Two electrons in a triple well, in one dimension

Two electrons (ħ = m = 1) move in the continuum on the whole line, in the potential v(x) = −2/cosh²(x + 3) − 3/cosh²(x) − 2.5/cosh²(x − 3). They have the softened Coulomb repulsion w(r) = 2/√(r² + 0.0625). E is the lowest singlet, and E′ the lowest triplet.

Bounds, including those on v, orbital energies and Onsager's cost, are rounded outwards (lower ones down, upper ones up). Gaps come from the printed numbers.

Cutting the line at ±8 with Neumann conditions can only lower E, and v ≥ −0.001 outside. With one or two electrons out there, their repulsion dropped and the rest bounded as below, the energy is at least −2.094 − 0.001 = −2.095 or −2 × 0.001 = −0.002. So a lower bound for |x| < 8 holds on the whole line, up to −2.095.

Inside the cuts, orbitals 1 to 4 have energies of at least −2.094, −1.662, −1.292, −0.695. Dropping w gives E ≥ −2 × 2.094 = −4.188.

Onsager: w is positive definite, so the two electrons with countercharges 0.2, 0.4 and 0.3 at −3, 0 and 3 have energy ≥ 0, self-terms included. In place of their repulsion, v gains 0.2w(|x + 3|) + 0.4w(|x|) + 0.3w(|x − 3|), at a cost of ½(2 + 0.2² + 0.4² + 0.3²)w(0) + 0.2w(3) + 0.06w(6) ≤ 9.313. The new levels inside the cuts give E ≥ −2 × 0.224 − 9.313 = −9.761, worse than dropping w.

A preliminary trial state gives E ≤ −3.05. Bazley's inequality w ≥ P[P(w + c)⁻¹P]⁻¹P − c holds for any projection P and shift c > 0. If P keeps the orbital products with energy under the cutoff −3.05 + c, all others stay at or above −3.05, and a finite matrix gives the bound. For the orbitals (1,1) alone, ⟨w⟩ ≈ 3.707 would become 1/0.3194 − 0.5 ≈ 2.631 at c = 0.5. The cutoff −2.55 keeps seven singlets and gives −3.055. The best trial state's main configurations in the first eight orbitals have these uncertified weights.
orbitals | energy | in that matrix's lowest state | in the best trial state
(1,2) | −2.094 − 1.662 = −3.756 | 0.8718 | 0.8636
(1,1) | −2 × 2.094 = −4.188 | 0.0544 | 0.0530
(2,2) | −2 × 1.662 = −3.324 | 0.0346 | 0.0340
(1,4) | −2.094 − 0.695 = −2.789 | 0.0202 | 0.0196
(1,3) | −2.094 − 1.292 = −3.386 | 0.0109 | 0.0104
(2,3) | −1.662 − 1.292 = −2.954 | 0.0080 | 0.0087
(2,4) | −1.662 − 0.695 = −2.357 | left out | 0.0060
all others | – | 0.0001 | 0.0047

Rayleigh–Ritz with walls at ±8 gives upper bounds, and gaps are relative to w's effect, 1.14.
c | cutoff | Neumann states | lower | upper | gap | time
0.5 | −2.55 | 7 | −3.055 | −3.025 | 2.6% | 20 ms
1.5 | −1.55 | 18 | −3.0515 | −3.0504 | 0.096% | 20 ms
3 | −0.05 | 44 | −3.05134 | −3.05121 | 0.011% | 20 ms
10 | 6.95 | 199 | −3.051302 | −3.051282 | 0.0018% | 50 ms
Neumann cuts at ±4 give −3.264 inside and −3.151 outside, and walls there give −2.793. Neumann cuts at ±6 give −3.052 inside and −2.119 outside, and walls there give −3.050. Altogether −3.051302 ≤ E ≤ −3.051282.

The same method encloses the other state.
state | bound without w (inside the cuts) | main orbitals and weight | lower | upper | minus E
lowest triplet | −3.756 | (1,2), 96% | −3.0498318 | −3.0498258 | [0.0014502, 0.0014762]

Other repulsions give:
w | E | E′ − E
0.2/√(r² + 0.0625) | [−3.84701, −3.84694] | [0.16691, 0.16699]
0.5/√(r² + 0.0625) | [−3.59635, −3.59632] | [0.02682, 0.02686]
1/√(r² + 0.0625) | [−3.39804, −3.39803] | [0.00719, 0.00721]
3/√(r² + 0.0625) | [−2.72783, −2.72781] | [0.00038, 0.00042]